40 spins with all-to-all anisotropic exchange: bounds from sums of squares

40 spins ½ in a fully symmetric state have ferromagnetic couplings along x and antiferromagnetic ones along y, in a field (0, 0, 80). On the 41 states of S = 20, with [S_x, S_y] = iS_z,
H = −3 S_x² + 2 S_y² − 80 S_z.
Bound the lowest eigenvalue E.

Bounds are rounded outwards (lower ones down, upper ones up). Gaps and percentages come from the printed numbers, unless stated otherwise.

A coherent state along the unit vector n has ⟨S_x²⟩ = 390 n_x² + 10, so ⟨H⟩ = −1170 n_x² + 780 n_y² − 1600 n_z − 10. At n = (√0.5376, 0, 0.68), E ≤ −1726.9. At the unrounded minimum the curvatures of ⟨H⟩/S are 62.30 and 195.0, so harmonic fluctuations would lower its −1727.01 by (√195.0 − √62.30)²/4, to −1736.22 (uncertified). With m the projection on the unrounded best n, the states m = 19 and 18 lie 129 and 254 above m = 20, and |⟨20|H|18⟩| ≈ 47.5. Mixing m ≥ 18 gives E ≤ −1735.66, m ≥ 16 gives E ≤ −1736.83, m ≥ 12 gives E ≤ −1737.22 and m ≥ 4 gives E ≤ −1737.27.

Berezin–Lieb. H is an integral over coherent-state projectors, which resolve the identity, of a function found by S_x → 21 n_x and S_x² → 21·21.5 n_x² − 10.5. So E is at least that function's minimum on the sphere. The function is −1354.5 n_x² + 903 n_y² − 1680 n_z + 10.5. Adding 1354.5 (n² − 1) and completing squares, E ≥ 10.5 − 1354.5 − 840²/1354.5 ≥ −1865.0.

Real squares. Adding 3 times the Casimir S_x² + S_y² + S_z² = 420 gives H + 1260 = 5 S_y² + 3 S_z² − 80 S_z. Completing each square, E ≥ −1260 − 40²/3 ≥ −1793.4. Equality would need the sharp values S_y = 0 and S_z ≈ 13.3, against ΔS_x ΔS_y ≥ |⟨S_z⟩|/2 ≈ 6.65.

Complex squares are positive too, and bring in the commutators:
A = 0.004 S_x + 0.14 iS_y, A†A = 0.000016 S_x² + 0.0196 S_y² − 0.00056 S_z,
B = 3.004 S_z − 39.93, B†B = 9.024016 S_z² − 239.89944 S_z + 1594.4049.
With 3.004 times the Casimir,
H + 1261.68 = 0.004 S_x² + 5.004 S_y² + 3.004 S_z² − 80 S_z = A†A/0.004 + B†B/3.004 + r S_y² − 39.93²/3.004,
where r = 5.004 − 0.14²/0.004 ≈ 0.10 > 0. So E ≥ −1261.68 − 39.93²/3.004 ≥ −1792.45.

Diagonalization gives E ≤ −1737.643, which is about 10.6 below the best coherent state's −1727.01. Gaps are shares of that 10.6. The ground state's unrounded moments give ⟨A†A/0.004⟩ ≈ 23, ⟨B†B/3.004⟩ ≈ 31 and ⟨r S_y²⟩ ≈ 0.52. The harmonic estimate is too high by 13%. The best sums of squares of polynomials of degree d in the spin give these bounds, beside the (uncertified) moments of their dual solutions. Each row has its own certificate, which isn't printed, so d = 1 can beat the rounded squares above.
d | operators | E ≥ | gap | ⟨S_x²⟩ | ⟨S_y²⟩ | ⟨S_z²⟩ | ⟨S_z⟩ | time
1 | 4 | −1792.420 | 517% | 243.09 | 0.18 | 176.73 | 13.29 | 10 ms
2 | 9 | −1740.141 | 24% | 205.65 | 4.29 | 210.06 | 14.15 | 50 ms
3 | 16 | −1738.042 | 3.8% | 206.58 | 4.84 | 208.58 | 14.10 | 0.1 s
4 | 25 | −1737.692 | 0.46% | 207.00 | 4.96 | 208.05 | 14.08 | 0.4 s
exact | – | −1737.644 | – | 206.97 | 4.96 | 208.07 | 14.08 | –

For other spins, with the linear terms multiplied by S/20, the energy, that scale and each method's gap are below. The row S = 20 uses the figures above, and the others unrounded ones.
S | E ≤ | scale | Berezin–Lieb | real squares | d = 1 | d = 2
5 | −113.0 | 6.02 | 527% | 171% | 159% | 0.77%
10 | −438.7 | 8.36 | 752% | 295% | 285% | 8.5%
20 | −1737.6 | 10.6 | 1201% | 526% | 517% | 24%
40 | −6939.3 | 19.0 | 1325% | 598% | 593% | 14%
80 | −27743.8 | 36.8 | 1360% | 623% | 620% | 7.1%